Five neutrons in the 0h11/2 shell with a delta force: bounds on the lowest I = 7/2 level

Five neutrons occupy one j = 11/2 orbit, a finite basis of 12 states, as in the simplest model of ¹²⁵Sn on a ¹²⁰Sn core. In MeV,
H = −2 n₀ − 0.49 n₂ − 0.26 n₄ − 0.16 n₆ − 0.11 n₈ − 0.06 n₁₀,
where n_J counts the pairs of angular momentum J = 0, 2, …, 10. The pair energies are those of an attractive contact force, scaled and rounded. Bound E, the lowest of the four levels with total spin I = 7/2.

Bounds are rounded outwards (lower ones down, upper ones up), and the certificate's collected terms down. Gaps and percentages come from the printed numbers.

⟨H⟩ depends only on the mean n_J ≥ 0, so minimizing it under any conditions that every state obeys bounds E from below. There are 5·4/2 = 10 pairs, so E ≥ 10·(−2) = −20. Written as a sum over pairs, I² fixes X = 6 n₂ + 20 n₄ + 42 n₆ + 72 n₈ + 110 n₁₀ at I(I + 1) + 5·3·j(j + 1) = 63/4 + 2145/4 = 552. These sum rules give −10.27, at n₀ = 274/55 and n₁₀ = 276/55.

The square of the rank-k multipole operator (k = 2, …, 11) can't be negative. Recoupled into pairs, it is G_k = 5 + 2 Σ R_k(J) n_J ≥ 0, with R_k(J) = −12{11/2 11/2 J; 11/2 11/2 k} (a 6j symbol). With v particles unpaired (the seniority), the quasi-spin Casimir gives n₀ = (5 − v)(9 − v)/24. The levels divide into 1 with v = 3 and 3 with v = 5, so n₀ ≤ 1/2.

Of these 11 inequalities the minimum violates six. Each step imposes the violated one that raises the bound most. Only the closest runners-up are named, and bounds come from the unrounded minima.
1. Imposing n₀ ≤ 1/2 gives E ≥ −3.61, at n₀ = 1/2, n₂ ≈ 4.74 and n₁₀ ≈ 4.76. In its place, G₁₁ (which was −5.0) would give −5.80, G₃ (which was −9.3) would give −6.15 and G₅ (which was −8.3) would give −6.75.
2. G₃ = 5 − (6006 n₀ + 3198 n₂ − 1058 n₄ − 2730 n₆ + 294 n₈ + 2574 n₁₀)/3003 is −5.13 there. Imposing G₃ ≥ 0 gives E ≥ −3.12, at n₀ = 1/2, n₂ ≈ 2.978, n₆ ≈ 2.696 and n₁₀ ≈ 3.826. In its place, G₁₁ (which was −1.7) would give −3.19.
3. G₅ = 5 − (14586 n₀ − 102 n₂ − 5695 n₄ + 4953 n₆ − 2445 n₈ + 4851 n₁₀)/7293 is −0.334 there. Imposing G₅ ≥ 0 gives E ≥ −3.12, at n₀ = 1/2, n₂ ≈ 2.95, n₆ ≈ 2.54, n₈ ≈ 0.351 and n₁₀ ≈ 3.66.
Now all 11 hold. For a certificate, subtract the conditions with rounded multipliers, collect terms, and give all 10 pairs the lowest coefficient:
H ≥ H − 1.331 (1/2 − n₀) − 0.1022 G₃ − 0.02892 G₅ − 0.004119 (X − 552)
≥ 0.9525 − 0.4068 n₀ − 0.4063 n₂ − 0.4010 n₄ − 0.4063 n₆ − 0.4063 n₈ − 0.4063 n₁₀
≥ 0.9525 − 10·0.4068 ≥ −3.12.
Leaving out one group at a time, the linear program falls to −4.88 without seniority and to −3.61 without the odd-rank G_k, and can spare the even-rank G_k.

Trial states in this sector bound E from above. One of greatest G₂, with n_J ≈ 0.05, 2.32, 1.61, 1.71, 1.04, 3.27, gives E ≤ −2.24. The best I = 7/2 vector in 43 determinants (30 ms), with n_J ≈ 0.50, 1.12, 2.10, 1.89, 1.56, 2.83, gives E ≤ −2.73. (The state of seniority 3 does as well, to two decimals.) The best vector's excess of 0.39 MeV over −3.12 comes from the certificate's terms (multiplier times value in the unrounded state), led by 0.1022·2.69 for G₃ (70%), 0.02892·3.01 for G₅ (22%) and 0.0058·2.10 for n₄ (3%). The other 5% is rounding and smaller terms.

For O of the form a†a†a† (T1) or a†a†a (T2), the three-body terms of O†O + OO† ≥ 0 cancel, which leaves 28 matrix conditions on the n_J, of size ≤ 6. Step 3 violates 17, above all T2 at rank 5/2. That one implies −98 n₀ − 51 n₂ + 212 n₄ + 9 n₆ + 67 n₈ − 49 n₁₀ ≥ 0, where step 3 has −332, and this cut alone gives −3.06. With all 28, a minimum (uncertified) has n_J ≈ 0.50, 2.13, 1.17, 1.69, 1.35, 3.16.
conditions | E ≥ | gap | time
sum rules | −10.27 | 389% | <1 ms
linear program | −3.12 | 20% | 1 ms
+ T1 | −3.07 | 18% | 20 ms
+ T2 | −2.96 | 12% | 60 ms
Gaps to the upper bound are shares of the 1.94 MeV spread of the pair energies. So −2.96 ≤ E ≤ −2.73 MeV, with the lower bound from the T2 row, whose own certificate isn't printed.

Adding ⟨H⟩ ≤ −2.73 and extremizing each n_J encloses its mean in the true lowest state.
J | linear program | + T1, T2
0 | 0.22 to 0.50 | 0.34 to 0.50
2 | 0.51 to 3.37 | 0.75 to 2.35
4 | 0.00 to 4.43 | 0.20 to 3.47
6 | 0.00 to 4.09 | 0.49 to 3.37
8 | 0.00 to 7.50 | 0.70 to 5.47
10 | 0.00 to 4.22 | 0.80 to 3.44
An average state has n₀ = 5/33, so the lowest one has at least 2.2 times as many J = 0 pairs.